Extinction rate of a population with infection and one-way infection

Each site of an infinite chain is empty (0) or holds a particle (1). Strings of adjacent sites change as follows:
1 → 0 at rate 1
10 → 11 and 01 → 11 at rate 0.25 each
10 → 11 at rate 0.75
Bound the gap α above the empty state: the supremum of the rates at which the mean particle number decays exponentially from every finite start.

Bounds are rounded outwards (lower ones down, upper ones up). The percentage width comes from the printed bounds.

Let [w] count the occurrences of a pattern w, with * for any site, and let a prime denote the expected rate of change. Empty sites can be eliminated, as in [10] = [1] − [11]. Then
[1]′ = 0.25[1] − 1.25[11]
[11]′ = 1.25[1] − 3.25[11] + 1.25[1*1] − 1.25[111]
[1*1]′ = 1.25[11] − 2[1*1] − 1.25[111] + 1.25[1**1] − 0.25[1*11] − [11*1]
[111]′ = 1.25[11] + 1.25[1*1] − 5.5[111] + [1*11] + 0.25[11*1] − 1.25[1111]

Lower bounds. These equations need not close. It is enough to find a combination F, at least a multiple of the particle number, with F′ ≤ −γF in every finite configuration; then α ≥ γ.
- F = [1] has F′ = 0.25[1] − 1.25[11]. On the configurations 1, 11, 101, 111, 1001, 1011, 1101, 1111, −F′/F is −0.25, 0.38, −0.25, 0.58, −0.25, 0.17, 0.17, 0.69. In general −F′ + 0.25F = 1.25[11] ≥ 0, which does not show decay.
- F = 12[1] − 5[11] = 7[1] + 5[01] has F′ = −3.25[1] + 1.25[11] − 6.25[1*1] + 6.25[111]. On the configurations 1, 11, 101, 111, 1001, 1011, 1101, 1111, −F′/F is 0.27, 0.28, 0.53, 0.28, 0.27, 0.48, 0.48, 0.28. In general −F′ − 0.27F = 0.01[1] + 0.1[11] + 6.25[101] ≥ 0, so α ≥ 0.27.
- F = 20[1] − 9[11] − 4[1*1] + 3[111] = 10[1] + 6[01] + 4[001] + [011] has F′ = −6.25[1] + 3[11] + 0.5[1*1] − 0.25[111] − 5[1**1] + 4[1*11] + 4.75[11*1] − 3.75[1111]. On the configurations 1, 11, 101, 111, 1001, 1011, 1101, 1111, −F′/F is 0.31, 0.31, 0.33, 0.30, 0.44, 0.35, 0.33, 0.30. In general −F′ − 0.3F = 0.2[01] + 0.75[101] + 0.05[0010] + 5[1001] + 0.95[1011] + 0.25[1101] ≥ 0, so α ≥ 0.3.

Upper bounds. Ending the process once its particles span more than 3 sites only speeds the decay. The shapes 1, 11, 101, 111 then have the generator G = [[−2.25,1.25,0,0], [2,−3.25,0,1.25], [2,0,−4.5,1.25], [0,2,1,−4.25]]. The vector f = (29, 36, 24, 27) has −Gf = (20.25, 25.25, 16.25, 18.75) ≤ 0.702f, so α ≤ 0.702. Widths 2, 4, 6, 9, 12 with f optimized give 1.10, 0.526, 0.391, 0.337, 0.3249 (the last in 4 s).

An F with F′ ≥ −γF likewise gives α ≤ γ. Linear programs over the patterns up to each length, verified in integers, give:
length | α ≥ | α ≤ | seconds
1 | fails (≈ −0.25) | 1.00 | 0.2
2 | 0.275 | 0.539 | 0.2
3 | 0.310 | 0.425 | 0.2
4 | 0.3179 | 0.377 | 0.3
5 | 0.3201 | 0.353 | 0.3
6 | 0.3208 | 0.340 | 0.4
8 | 0.3211 | 0.3277 | 5

So 0.3211 ≤ α ≤ 0.3249, a width of 1.2% of the upper bound. Of the lengths tried, 2 is the first to prove exponential extinction.